Raising a lower bound with many small moment matrices: one C–H σ bond and one C–O σ bond of methyloxirane with its C3–H10 bond stretched to 1.40 Å

Methyloxirane (C₃H₆O, SMILES CC1CO1, with its heavy atoms numbered from the left), with its C3–H10 bond stretched from 1.08 to 1.40 Å. We keep 4 electrons in 4 localized RHF/6-31G orbitals, and freeze the other 28. Filled in the mean field: 1 = σ(C3–O), 2 = σ(C3–H10). Empty: 3 = σ*(C3–H10), 4 = σ*(C3–O).

Let a_p and b_p remove an up and a down electron from orbital p, and E_pq = a_p†a_q + b_p†b_q. Then H = Σ h_pq E_pq + ½ Σ (pq|rs) (E_pq E_rs − δ_qr E_ps) is defined by these rounded integrals, with h_pq = h_qp and (pq|rs) = (qp|rs) = (rs|pq). Any others are set to zero. That can drop small repulsion integrals, apart from their mean field, which we add to h. With that and the rounding, this H is only a model of the active space. Energies are in millihartree.
h11 = −2378, h22 = −1877, h33 = −1358, h44 = −1415, h12 = −94, h13 = −25, h14 = −65, h23 = −194, h24 = −59, h34 = −56
(11|11) = 763, (11|22) = 360, (11|33) = 378, (11|44) = 666, (22|22) = 593, (22|33) = 571, (22|44) = 398, (33|33) = 591, (33|44) = 419, (44|44) = 648
(12|12) = 12, (13|13) = 13, (14|14) = 179, (23|23) = 162, (24|24) = 23, (34|34) = 24
(11|12) = 14, (11|13) = −9, (11|14) = −82, (11|23) = 98, (11|24) = 35, (11|34) = 22, (22|12) = 12, (22|13) = 22, (22|14) = 80, (22|23) = 7, (22|24) = 2, (22|34) = 4, (33|12) = 10, (33|13) = 19, (33|14) = 83, (44|12) = 11, (44|13) = −7, (44|14) = −17, (44|23) = 118, (44|24) = 20, (44|34) = 8
(12|13) = 11, (12|14) = 12, (12|23) = 11, (12|24) = 14, (12|34) = 13, (13|14) = 16, (13|24) = 12, (13|34) = 13, (14|23) = 40, (14|24) = −6, (14|34) = −12, (23|24) = 4, (23|34) = −3, (24|34) = 21

E₀ is the lowest energy of this finite-basis H for 4 electrons with total spin 0. ⟨H⟩ is linear in the moments γ_pq = ⟨E_pq⟩ and Γ(pq|rs) = ⟨E_pq E_rs⟩ − δ_qr γ_ps, the spin-free one- and two-electron reduced density matrices (RDMs). As H is real, we can take the state to be real, with γ_pq = γ_qp and Γ(pq|rs) = Γ(rs|pq) = Γ(qp|sr). Minimizing ⟨H⟩ over all values of the moments that meet a chosen set of necessary conditions is a semidefinite program, and gives a lower bound (the variational 2-RDM method, or bootstrap).

Our operators are the excitations E_pq, the triplet excitations M_pq = √6 b_p†a_q, the singlet pairs S_pq = b_q a_p + b_p a_q, the triplet pairs T_pq = √6 a_q a_p, the hole pairs S† and T†, and c_p = √2 a_p and c†. The square roots only clear fractions. Averaging a state over all directions of its spin leaves γ and Γ unchanged, so we always do so, for trial states too. Then γ and Γ determine the averages of our operators' products. Normal ordering gives
⟨E_pq†E_rs⟩ = δ_pr γ_qs + Γ(qp|rs)
⟨M_pq†M_rs⟩ = 3δ_pr γ_qs − Γ(qp|rs) − 2Γ(qs|rp)
⟨S_pq†S_rs⟩ = Γ(pr|qs) + Γ(ps|qr)
⟨T_pq†T_rs⟩ = Γ(pr|qs) − Γ(ps|qr)
For holes, add 2δ_pq w_rs + 2δ_rs w_pq − δ_ps w_rq − δ_rq w_ps to each Γ(pq|rs), where w = δ − γ.

The N-representability conditions that we impose are:
- Sum rules, two for the number of electrons and one for the total spin: R = Σ γ_pp − 4, R_pq = Σ_r Γ(pq|rr) − 3γ_pq and V_pq = Σ_r Γ(pr|rq) are zero.
- Box bounds: 0 ≤ γ_pp ≤ 2, 0 ≤ Γ(pp|qq) ≤ 4, and any other γ is within ±1 and Γ within ±2.
- ⟨A†A⟩ ≥ 0 for each single operator A above.
- The square O†O has ⟨O†O⟩ ≥ 0 for every real combination O of the operators in a chosen basis, so that their moment matrix ⟨A†B⟩ is positive semidefinite. It has a block for each type of operator, and the constant 1 counts as type E. Complete blocks give the P (S, T), Q (S†, T†) and G (E, M) conditions.

This H is small enough to diagonalize, so we do that first. To make a trial state, we take the main kets of the exact lowest state, and optimize and round their amplitudes. This trial state, which we don't normalize, gives an upper bound. In its kets, pq creates the singlet pair a_p†b_q† + a_q†b_p†, and pp creates a_p†b_p†.
ψ = 200|11 22⟩ − 28|11 33⟩ − 18|22 44⟩ + 3|33 44⟩ − 2|11 44⟩ + 2|12 34⟩ − 2|14 23⟩ − 2|22 34⟩ − |12 33⟩ − |12 44⟩ + |14 22⟩ − |22 33⟩
Its energy is U ≈ −5780.438, and its correlation energy, counted from its first ket, is 42. The orbitals hold 1.98, 1.96, 0.04 and 0.02 electrons. By the gap we mean U minus the lower bound, and by a gain or loss a rise or fall of the lower bound. We also solve with complete blocks beforehand, and use that bound and E₀ to judge our progress and decide when to stop.

We start with these operators in the basis:
Complete blocks: M
The bound is then −5819.0.

Small matrices are cheaper than large ones, so instead of enlarging that basis we now choose small sets of operators of one type, and require each set's own moment matrix to be positive semidefinite. Sets may overlap. A step can start a new set, extend one, or merge two, and its cost is the number of new entries below the diagonal. At each step we look for moves that would rule out the current minimizer, and shortlist them by cheap estimates that use ψ. We try each candidate by solving again, and keep the one that gains most for its cost. Those that we show or work through are picked afterwards: the best of each sort of move, and a random sample of the others. Choices are made before rounding, and ties or very near ties are broken arbitrarily. Gains, losses and computed bounds follow from the rounded gaps, so a very small gain or loss shows as zero. Moments, matrix entries, weights and other diagnostics are each rounded from unrounded values, so they can disagree in the last digits, or show as zero when small. Numbers are computed in floating point unless they are called proved. Proved bounds are rounded outwards, and the windows between them come from the printed numbers, as do percentages. By the minimizer we mean the optimal moments, taken near their analytic centre if they aren't unique.

Steps 1 to 13, showing only what we keep:
step | gap | choice | cost | gain
1 | 38.6 | start {E14, E23, E32} | 3 | 11.0
2 | 27.61 | start {S11†, S44†} | 1 | 5.11
3 | 22.50 | add E41 to {E14, E23, E32} | 3 | 6.48
4 | 16.02 | start {S14, S23} | 1 | 1.71
5 | 14.31 | start {S11, S44} | 1 | 1.24
6 | 13.07 | start {S11†, S14†} | 1 | 1.31
7 | 11.76 | start {T14, T23} | 1 | 1.08
8 | 10.68 | start {S13†, S14†} | 1 | 0.65
9 | 10.03 | add S22 to {S11, S44} | 2 | 0.72
10 | 9.31 | start {E21, E34} | 1 | 0.37
11 | 8.94 | add S34† to {S11†, S44†} | 2 | 1.01
12 | 7.93 | start {S13†, S23†} | 1 | 0.31
13 | 7.62 | add S33 to {S11, S22, S44} | 3 | 0.82

The dual solution is a certificate: it writes ⟨H⟩ as the bound plus nonnegative terms, such as weighted squares. A term's slack is its value in ψ, so the slacks add up to the gap and show where the bound, or ψ, falls short. In a tight certificate, an operator's square can therefore have a large weight only if the operator nearly annihilates ψ. A certificate's split into squares isn't unique, so squares that we quote in different places can come from different splits.

Step 14. The gap is 6.80. We try 21 candidates, and show 8.
Terms with most slack, taking at most one from each block: the square of M24 − 0.76 M34 + 0.62 M13 − 0.5 M11 + … with weight 20 has 1.2; the square of E34 + 0.67 E21 with weight 41 has 0.8.
The minimizer has Γ(22|22) = 1.940 (1.959 in ψ) and Γ(23|23) = −0.297 (−0.275 in ψ; coefficient 162 in ⟨H⟩, counting every term with this moment). For A = S22† and B = S33†,
⟨A†A⟩ = 4 − 4γ22 + 2Γ(22|22) = 0.083
⟨A†B⟩ = 2Γ(23|23) = −0.594, ⟨B†B⟩ = 4 − 4γ33 + 2Γ(33|33) = 3.89
So O = A + 0.15B has ⟨O†O⟩ = −0.0077, against 0.00080 in ψ.
candidate | a violated O | ⟨O†O⟩ | in ψ | cost | gain
merge {S11†, S14†} and {S13†, S14†} | S14† + 0.3 S13† − 0.2 S11† | −0.0011 | 0.0033 | 1 | 0.18
add S14 to {S11, S22, S33, S44} | S14 − S44 − 0.1 S11 | −0.015 | 0.0027 | 4 | 0.26
add S14† to {S11†, S34†, S44†} | S14† − 0.9 S11† − 0.1 S44† | −0.0069 | 0.0050 | 3 | 0.27
add S24† to {S11†, S34†, S44†} | S11† + 0.4 S24† + 0.1 S44† | −0.0046 | 0.0074 | 3 | 0.38
start {S11, S14, S44} | S14 − S44 − 0.1 S11 | −0.015 | 0.0027 | 3 | 0.17
start {S22†, S33†} | S22† + 0.15 S33† | −0.0077 | 0.00080 | 1 | 0.06
start {T13, T23} | T23 − 0.2 T13 | −0.0069 | 0.0049 | 1 | 0.14
start {T14†, T24†} | T14† + 0.2 T24† | −0.0069 | 0.0049 | 1 | 0.14
We merge {S11†, S14†} and {S13†, S14†}.

Step 15. The gap is 6.62. We try 19 candidates, and show 7.
The minimizer has γ14 = 0.002 (0.009 in ψ; coefficient −130 in ⟨H⟩) and Γ(11|11) = 1.967 (1.981 in ψ). For A = S14†, B = S11† and C = S44†,
⟨A†A⟩ = 2 − γ11 − γ44 + Γ(11|44) + Γ(14|41) = 0.0006
⟨A†B⟩ = −2γ14 + 2Γ(11|14) = 0.0044, ⟨B†B⟩ = 4 − 4γ11 + 2Γ(11|11) = 0.042
⟨A†C⟩ = −2γ14 + 2Γ(14|44) = 0.004, ⟨B†C⟩ = 2Γ(14|14) = −0.399, ⟨C†C⟩ = 4 − 4γ44 + 2Γ(44|44) = 3.93
So O = A − 0.9B − 0.1C has ⟨O†O⟩ = −0.0066, against 0.0050 in ψ.
candidate | a violated O | ⟨O†O⟩ | in ψ | cost | gain
merge {S11†, S34†, S44†} and {S11†, S13†, S14†} | S11† − S14† − 0.3 S13† + 0.1 S44† | −0.0095 | 0.0042 | 4 | 0.30
add S14† to {S11†, S34†, S44†} | S14† − 0.9 S11† − 0.1 S44† | −0.0066 | 0.0050 | 3 | 0.21
add S24† to {S11†, S34†, S44†} | S11† + 0.3 S24† + 0.1 S44† | −0.0039 | 0.0047 | 3 | 0.33
start {S11, S14, S44} | S14 − 0.9 S44 − 0.1 S11 | −0.014 | 0.0032 | 3 | 0.22
start {S11†, S22†, S33†} | S22† + 0.4 S11† + 0.16 S33† | −0.020 | 0.010 | 3 | 0.22
start {T13, T23} | T23 − 0.2 T13 | −0.0063 | 0.0049 | 1 | 0.13
start {T13, T23, T24} | T23 − 0.6 T24 − 0.4 T13 | −0.029 | 0.018 | 3 | 0.20
We start {T13, T23}.

Step 16. The gap is 6.49. We try 21 candidates, and show 6.
The minimizer has Γ(12|13) = −0.008 (0.000 in ψ; coefficient 22 in ⟨H⟩) and γ33 = 0.051 (0.040 in ψ). For A = S23† and B = S11†,
⟨A†A⟩ = 2 − γ22 − γ33 + Γ(22|33) + Γ(23|32) = 0.0014
⟨A†B⟩ = 2Γ(12|13) = −0.0161, ⟨B†B⟩ = 4 − 4γ11 + 2Γ(11|11) = 0.042
So O = A + 0.4B has ⟨O†O⟩ = −0.0048, against 0.0073 in ψ.
candidate | a violated O | ⟨O†O⟩ | in ψ | cost | gain
merge {S11†, S34†, S44†} and {S11†, S13†, S14†} | S11† − 0.9 S14† − 0.4 S13† + 0.1 S44† | −0.010 | 0.0046 | 4 | 0.38
merge {S11†, S34†, S44†} and {S13†, S23†} | S11† + S23† − 0.1 S13† + 0.1 S44† | −0.029 | 0.0035 | 6 | 0.22
add S24† to {S11†, S34†, S44†} | S11† + 0.3 S24† + 0.1 S44† + 0.03 S34† | −0.0048 | 0.0041 | 3 | 0.25
add T24 to {T14, T23} | T14 − 0.3 T24 | −0.0074 | 0.0044 | 2 | 0.20
start {S11†, S23†} | S23† + 0.4 S11† | −0.0048 | 0.0073 | 1 | 0.06
start {T14, T24} | T14 − 0.3 T24 | −0.0074 | 0.0044 | 1 | 0.12
We start {T14, T24}.

Step 17. The gap is 6.37. We try 21 candidates, and show 9.
Slack in each block or other part of the certificate, leaving out any that rounds to zero: E 1.4, M 3.3, S 0.4, S† 1.0, T 0.3.
candidate | a violated O | ⟨O†O⟩ | in ψ | cost | gain
merge {S11†, S34†, S44†} and {S11†, S13†, S14†} | S11† − 0.9 S14† − 0.4 S13† + 0.1 S44† | −0.010 | 0.0046 | 4 | 0.37
merge {T13, T23} and {T14, T24} | T23 − 0.7 T24 − 0.4 T13 + 0.4 T14 | −0.029 | 0.020 | 4 | 0.66
add E33 to {E21, E34} | E34 + 0.7 E21 − 0.2 E33 | −0.0042 | 0.022 | 2 | 0.12
add S14† to {S11†, S34†, S44†} | S14† − 0.9 S11† − 0.1 S44† | −0.0063 | 0.0050 | 3 | 0.24
add T24 to {T13, T23} | T23 − 0.6 T24 − 0.4 T13 | −0.022 | 0.018 | 2 | 0.26
start {S11, S14, S44} | S14 − 0.9 S44 − 0.1 S11 | −0.014 | 0.0032 | 3 | 0.35
start {S14, S24} | S14 − 0.4 S24 | −0.0029 | 0.0043 | 1 | 0.06
start {S11†, S22†, S33†} | S22† + 0.5 S11† + 0.16 S33† | −0.030 | 0.013 | 3 | 0.37
start {T13†, T14†} | T14† + 0.3 T13† | −0.0057 | 0.0032 | 1 | 0.06
We merge {T13, T23} and {T14, T24}.

Step 18. The gap is 5.71. We try 20 candidates, and show 6.
The minimizer has Γ(13|43) = 0.0055 (0.000 in ψ; coefficient 26 in ⟨H⟩), Γ(23|23) = −0.292 (−0.275 in ψ; coefficient 162 in ⟨H⟩), Γ(11|44) = 0.000, Γ(12|42) = −0.001, Γ(14|41) = 0.000, Γ(22|22) = 1.94 and Γ(33|33) = 0.045. For O = S14 − S33 − 0.14 S22,
⟨O†O⟩ = [Γ(11|44) + Γ(14|41)] + 2Γ(33|33) + 0.0392Γ(22|22) − 4Γ(13|43) − 0.56Γ(12|42) + 0.56Γ(23|23) = 0.000 + 0.090 + 0.076 − 0.022 + 0.001 − 0.164 = −0.019, against 0.0026 in ψ.
candidate | a violated O | ⟨O†O⟩ | in ψ | cost | gain
merge {S11†, S34†, S44†} and {S11†, S13†, S14†} | S11† − S14† − 0.2 S13† + 0.1 S44† | −0.012 | 0.0037 | 4 | 0.40
merge {S11†, S34†, S44†} and {S13†, S23†} | S11† + S23† + 0.1 S13† + 0.1 S44† | −0.032 | 0.0034 | 6 | 0.20
add S14† to {S11†, S34†, S44†} | S11† − S14† + 0.1 S44† | −0.011 | 0.0038 | 3 | 0.31
start {S14, S22, S33} | S14 − S33 − 0.14 S22 | −0.019 | 0.0026 | 3 | 0.11
start {S11†, S22†, S33†} | S22† + 0.5 S11† + 0.16 S33† | −0.033 | 0.013 | 3 | 0.40
start {T12†, T14†} | T14† + 0.4 T12† | −0.0036 | 0.0018 | 1 | 0.03
We start {S11†, S22†, S33†}.

Step 19. The gap is 5.31. We try 19 candidates, and show 8.
The minimizer has Γ(12|13) = −0.008 (0.000 in ψ; coefficient 22 in ⟨H⟩) and Γ(11|11) = 1.968 (1.981 in ψ). For A = S11†, B = S23† and C = S44†,
⟨A†A⟩ = 4 − 4γ11 + 2Γ(11|11) = 0.040
⟨A†B⟩ = 2Γ(12|13) = −0.015, ⟨B†B⟩ = 2 − γ22 − γ33 + Γ(22|33) + Γ(23|32) = 0.001
⟨A†C⟩ = 2Γ(14|14) = −0.39, ⟨B†C⟩ = 2Γ(24|34) = 0.00, ⟨C†C⟩ = 4 − 4γ44 + 2Γ(44|44) = 3.94
So O = A + B + 0.1C has ⟨O†O⟩ = −0.028, against 0.0033 in ψ.
candidate | a violated O | ⟨O†O⟩ | in ψ | cost | gain
merge {S11†, S34†, S44†} and {S11†, S13†, S14†} | S11† − S14† − 0.2 S13† + 0.1 S44† | −0.0080 | 0.0037 | 4 | 0.30
add S23 to {S11, S22, S33, S44} | S23 − S33 − 0.16 S22 | −0.017 | 0.0041 | 4 | 0.26
add S14† to {S11†, S34†, S44†} | S14† − 0.9 S11† − 0.1 S44† | −0.0058 | 0.0050 | 3 | 0.27
add S23† to {S11†, S34†, S44†} | S11† + S23† + 0.1 S44† | −0.028 | 0.0033 | 3 | 0.09
add S44† to {S11†, S13†, S14†} | S14† − 0.9 S11† − 0.1 S44† | −0.0058 | 0.0050 | 3 | 0.16
start {S11, S14, S44} | S14 − 0.9 S44 − 0.1 S11 | −0.011 | 0.0032 | 3 | 0.20
start {S14, S24, S34} | S14 − 0.5 S24 − 0.4 S34 | −0.0069 | 0.0062 | 3 | 0.11
start {S12†, S14†} | S14† + 0.4 S12† | −0.0023 | 0.0024 | 1 | 0.05
We add S14† to {S11†, S34†, S44†}.

Step 20. The gap is 5.04. We try 19 candidates, and show 7.
The minimizer has Γ(11|14) = 0.025 (0.010 in ψ; coefficient −164 in ⟨H⟩), Γ(14|14) = −0.196 (−0.179 in ψ; coefficient 179 in ⟨H⟩), Γ(14|44) = 0.0007 (−0.0009 in ψ; coefficient −34 in ⟨H⟩), Γ(11|11) = 1.97, Γ(11|44) = 0.000, Γ(14|41) = 0 and Γ(44|44) = 0.0201. For O = S14 − 0.9 S44 − 0.1 S11,
⟨O†O⟩ = [Γ(11|44) + Γ(14|41)] + 1.62Γ(44|44) + 0.02Γ(11|11) − 3.6Γ(14|44) − 0.4Γ(11|14) + 0.36Γ(14|14) = 0.0000 + 0.0326 + 0.0394 − 0.0025 − 0.0100 − 0.0706 = −0.0111, against 0.0032 in ψ.
candidate | a violated O | ⟨O†O⟩ | in ψ | cost | gain
merge {S13†, S23†} and {S11†, S13†, S14†} | S23† + 0.4 S11† − 0.2 S14† | −0.0066 | 0.0074 | 2 | 0.10
merge {S11†, S22†, S33†} and {S11†, S14†, S34†, S44†} | S11† + S22† + 0.15 S33† + 0.1 S14† + 0.1 S44† + 0.04 S34† | −0.031 | 0.0009 | 6 | 0.19
add S14 to {S11, S22, S33, S44} | S14 − 0.9 S44 − 0.1 S11 | −0.011 | 0.0032 | 4 | 0.33
add S44† to {S11†, S22†, S33†} | S11† + S22† + 0.15 S33† + 0.1 S44† | −0.028 | 0.0009 | 3 | 0.17
add S12† to {S11†, S14†, S34†, S44†} | S14† + 0.4 S12† | −0.0033 | 0.0024 | 4 | 0.30
start {S14, S24} | S14 − 0.4 S24 | −0.0025 | 0.0043 | 1 | 0.08
start {S12†, S14†} | S14† + 0.4 S12† | −0.0033 | 0.0024 | 1 | 0.17
We start {S12†, S14†}.

Step 21. The gap is 4.87. We try 19 candidates, and show 8.
Terms with most slack: the square of M24 − 0.86 M14 + 0.81 M11 − 0.81 M23 + … with weight 18 has 1.0; the square of E34 + 0.69 E21 with weight 41 has 0.8; the square of E23 + 0.46 E14 + 0.17 E32 + 0.1 E41 with weight 211 has 0.5.
The minimizer has Γ(11|14) = 0.029 (0.010 in ψ; coefficient −164 in ⟨H⟩), Γ(14|14) = −0.193 (−0.179 in ψ; coefficient 179 in ⟨H⟩), Γ(14|44) = 0.0005 (−0.0009 in ψ; coefficient −34 in ⟨H⟩), Γ(11|11) = 1.97, Γ(11|44) = 0.001, Γ(14|41) = 0.000 and Γ(44|44) = 0.0195. For O = S14 − 0.9 S44 − 0.1 S11,
⟨O†O⟩ = [Γ(11|44) + Γ(14|41)] + 1.62Γ(44|44) + 0.02Γ(11|11) − 3.6Γ(14|44) − 0.4Γ(11|14) + 0.36Γ(14|14) = 0.0010 + 0.0316 + 0.0394 − 0.0018 − 0.0116 − 0.0695 = −0.0109, against 0.0032 in ψ.
candidate | a violated O | ⟨O†O⟩ | in ψ | cost | gain
merge {S14, S23} and {S11, S22, S33, S44} | S14 − 0.7 S33 − 0.7 S44 − 0.1 S11 − 0.1 S22 | −0.017 | 0.0057 | 8 | 0.50
merge {S11†, S22†, S33†} and {S11†, S14†, S34†, S44†} | S11† + S22† + 0.15 S33† − 0.1 S14† + 0.1 S44† + 0.05 S34† | −0.032 | 0.0019 | 6 | 0.16
add S12 to {S11, S22, S33, S44} | S44 + 0.1 S11 − 0.04 S12 + 0.02 S22 | −0.0031 | 0.0026 | 4 | 0.18
add S14 to {S11, S22, S33, S44} | S14 − 0.9 S44 − 0.1 S11 | −0.011 | 0.0032 | 4 | 0.35
add S34 to {S11, S22, S33, S44} | S44 + 0.5 S34 + 0.1 S11 | −0.0045 | 0.00065 | 4 | 0.23
add S44† to {S11†, S22†, S33†} | S11† + S22† + 0.15 S33† + 0.1 S44† | −0.027 | 0.0009 | 3 | 0.13
add S23† to {S11†, S14†, S34†, S44†} | S23† + 0.9 S11† + 0.1 S44† | −0.024 | 0.0041 | 4 | 0.08
start {S11, S14, S44} | S14 − 0.9 S44 − 0.1 S11 | −0.011 | 0.0032 | 3 | 0.28
We start {S11, S14, S44}.

Step 22. The gap is 4.59. We try 20 candidates, and show 7.
candidate | a violated O | ⟨O†O⟩ | in ψ | cost | gain
merge {S13†, S23†} and {S11†, S13†, S14†} | S23† + 0.4 S11† − 0.1 S14† | −0.0065 | 0.0073 | 2 | 0.12
add S12 to {S11, S14, S44} | S44 + 0.1 S11 − 0.05 S12 | −0.0023 | 0.0039 | 3 | 0.20
add S11† to {S13†, S23†} | S23† + 0.4 S11† | −0.0063 | 0.0073 | 2 | 0.08
add S44† to {S11†, S22†, S33†} | S11† + S22† + 0.16 S33† + 0.1 S44† | −0.030 | 0.0017 | 3 | 0.13
add S23† to {S11†, S14†, S34†, S44†} | S11† + S23† + 0.1 S44† | −0.032 | 0.0033 | 4 | 0.14
start {S11†, S23†} | S23† + 0.4 S11† | −0.0063 | 0.0073 | 1 | 0.06
start {S11†, S23†, S44†} | S11† + S23† + 0.1 S44† | −0.032 | 0.0033 | 3 | 0.11
We add S12 to {S11, S14, S44}.

Step 23. The gap is 4.39. We try 18 candidates, and show 7.
Slack by part: E 1.33, M 1.51, S 0.51, S† 0.55, T 0.49.
The minimizer has Γ(12|13) = −0.009 (0.000 in ψ; coefficient 22 in ⟨H⟩) and γ33 = 0.046 (0.040 in ψ). For A = S23†, B = S11† and C = S14†,
⟨A†A⟩ = 2 − γ22 − γ33 + Γ(22|33) + Γ(23|32) = 0.0013
⟨A†B⟩ = 2Γ(12|13) = −0.018, ⟨B†B⟩ = 4 − 4γ11 + 2Γ(11|11) = 0.040
⟨A†C⟩ = Γ(12|43) + Γ(13|42) = −0.001, ⟨B†C⟩ = −2γ14 + 2Γ(11|14) = 0.006, ⟨C†C⟩ = 2 − γ11 − γ44 + Γ(11|44) + Γ(14|41) = 0.00
So O = A + 0.4B − 0.2C has ⟨O†O⟩ = −0.0073, against 0.0074 in ψ.
candidate | a violated O | ⟨O†O⟩ | in ψ | cost | gain
merge {S13†, S23†} and {S11†, S13†, S14†} | S23† + 0.4 S11† − 0.2 S14† | −0.0073 | 0.0074 | 2 | 0.09
add S22 to {S11, S12, S14, S44} | S44 + 0.1 S11 − 0.03 S12 + 0.02 S22 | −0.0019 | 0.0016 | 4 | 0.14
add S23† to {S11†, S13†, S14†} | S23† + 0.4 S11† | −0.0069 | 0.0073 | 3 | 0.09
add S44† to {S11†, S22†, S33†} | S11† + S22† + 0.2 S33† + 0.12 S44† | −0.026 | 0.014 | 3 | 0.13
add S23† to {S12†, S14†} | S14† + 0.9 S23† + 0.5 S12† | −0.0036 | 0.0028 | 2 | 0.10
add S34† to {S12†, S14†} | S14† + 0.7 S12† + 0.04 S34† | −0.0020 | 0.0030 | 2 | 0.08
start {S11†, S23†} | S23† + 0.4 S11† | −0.0069 | 0.0073 | 1 | 0.06
We start {S11†, S23†}.

Step 24, showing only what we keep:
step | gap | choice | cost | gain
24 | 4.33 | add S23† to {S12†, S14†} | 2 | 0.09

We stop here to keep the program small. We end with 13 sets and 44 entries, for which the bound is −5784.68 and the gap is 4.24:
set | loss if removed
E14, E23, E32, E41 | 27.2
E21, E34 | 0.71
S14, S23 | 0.00
S11, S22, S33, S44 | 2.19
S11, S12, S14, S44 | 0.50
S13†, S23† | 0.00
S11†, S13†, S14† | 0.01
S11†, S22†, S33† | 0.22
S11†, S14†, S34†, S44† | 3.41
S11†, S23† | 0.05
S12†, S14†, S23† | 0.20
T14, T23 | 0.00
T13, T14, T23, T24 | 1.40
Merging all the sets of each type would take 78 entries and leave a gap of 3.34.

Completing every block, which gives all of P, Q and G, would leave a gap of 1.225. Adding the T1 and T2 conditions as well, ⟨O†O + OO†⟩ ≥ 0 for every cubic O, would leave 0.153.

For a proof in whole numbers, we take the conditions that we chose, and leave out operators or split blocks wherever that loses little. We then search for whole numbers near their sum-of-squares certificate for 100⟨H⟩, by lattice reduction and simulated annealing, having found nothing good enough for 10⟨H⟩, 20⟨H⟩ or 40⟨H⟩. Each Gram matrix Z below is given by its lower triangle. It is positive semidefinite, since in Gaussian elimination every pivot is positive, and so Σ Z_AB ⟨A†B⟩ ≥ 0.

E23: 26780
E14: 5659 13175
E32: 4188 1418 679
E41: 1730 1565 324 232
Pivots: 26780, 11979, 0.34, 0.13

E34: 5347
E21: 3478 2270
Pivots: 5347, 7.7

M23: 6774
M44: −3706 5850
M11: −3766 1597 3047
M14: 1240 −189 −1081 2976
M24: 514 −661 1057 −431 2772
M33: 318 2849 −454 247 −386 2589
M13: −217 128 635 1079 1618 −321 2122
M34: 192 535 −823 737 −1249 501 −447 767
M43: 560 23 −739 508 −755 288 −364 462 324
M12: −393 538 −141 −150 −479 181 −231 234 113 208
M32: −1042 522 582 −246 −82 −85 3 −42 −92 63 162
M21: −122 127 61 −410 −135 101 −378 −14 −4 40 26 103
M41: −270 31 221 −353 74 −81 −97 −108 −80 10 48 45 46
M42: −51 61 −30 2 −132 35 −94 55 33 23 8 12 −1 7
M31: −3 −12 −22 −51 −74 1 −88 19 14 11 2 15 5 4 4
Pivots: 6774, 3822, 897, 2563, 821, 95, 182, 44, 5.0, 1.4, 0.02, 4.9, 0.08, 0.02, 0.04

S44: 7844
S33: 1293 910
S11: 780 145 78
S22: 377 167 40 34
Pivots: 7844, 697, 0.05, 0.07

S14: 9004
S44: −4787 5024
S11: −591 542 60
S12: 178 −186 −20 7
Pivots: 9004, 2479, 0.28, 0.09

S22†: 1507
S11†: 320 80
S33†: 226 48 34
Pivots: 1507, 12, 0.11

S11†: 19763
S14†: −9331 7258
S44†: 1841 −832 172
S34†: 578 −260 54 17
Pivots: 19763, 2852, 0.02, 0.03

S14†: 12666
S23†: 4028 2055
S12†: 3455 1092 976
Pivots: 12666, 774, 33

T23: 17316
T14: 746 11868
T24: −2504 −2092 724
T13: −2141 −1142 497 368
Pivots: 17316, 11836, 29, 5.7

Sum rules: −111553 R + 12680 R11 + 5986 R12 + 1980 R13 + 15552 R14 + 22959 R22 + 12368 R23 + 1368 R24 + 28086 R33 + 7896 R34 + 21645 R44 − 5351 V11 − 3586 V12 − 102 V13 + 2576 V14 + 3609 V22 − 10968 V23 − 968 V24 + 7329 V33 − 3164 V34 + 2194 V44
Subtract the averages of all these from 100⟨H⟩. For example, these coefficients of 100⟨H⟩ split as follows:
Γ(12|21): 1200 = 2270 (E) − 311 (M) + 7 (S) + 976 (S†) − 1742 (sum rules)
Γ(14|14): 17900 = 3130 (E) + 2118 (M) + 5288 (S) + 7364 (S†)
Γ(14|22): 16000 = 448 (M) + 15552 (sum rules)
Γ(14|23): 8000 = 6296 (E) + 1704 (M)
Γ(23|23): 16200 = 8376 (E) + 6252 (M) + 668 (S) + 904 (S†)
The remainder is −578380 − 37γ11 − 2γ12 − 21γ22 + 2γ23 + 12γ33 + 2γ34 + 10Γ(11|33) + 717Γ(11|44) − 2Γ(12|13) − 2Γ(12|32) − 2Γ(12|42) + 2Γ(13|32) + 2Γ(13|33) − 2Γ(13|34) + 2Γ(13|43) − 2Γ(14|42) + 556Γ(22|33) + 30Γ(22|44) + 2Γ(23|24) − 2Γ(23|33) + 2Γ(24|33) + 14Γ(33|33) + 2Γ(33|34) + 32Γ(33|44) + 31Γ(44|44), which by the box bounds is at least −578550.
So E₀ ≥ −578550/100. The computed bound was −5784.68, so this shorter proof gives up 0.82.

With the trial state, we have proved −5785.50 ≤ E₀ ≤ −5780.43, a window of 5.07, or 12% of ψ's correlation energy. Our earlier diagonalization gave E₀ ≈ −5780.59, so the lower bound is off by 4.91 and the upper by 0.16.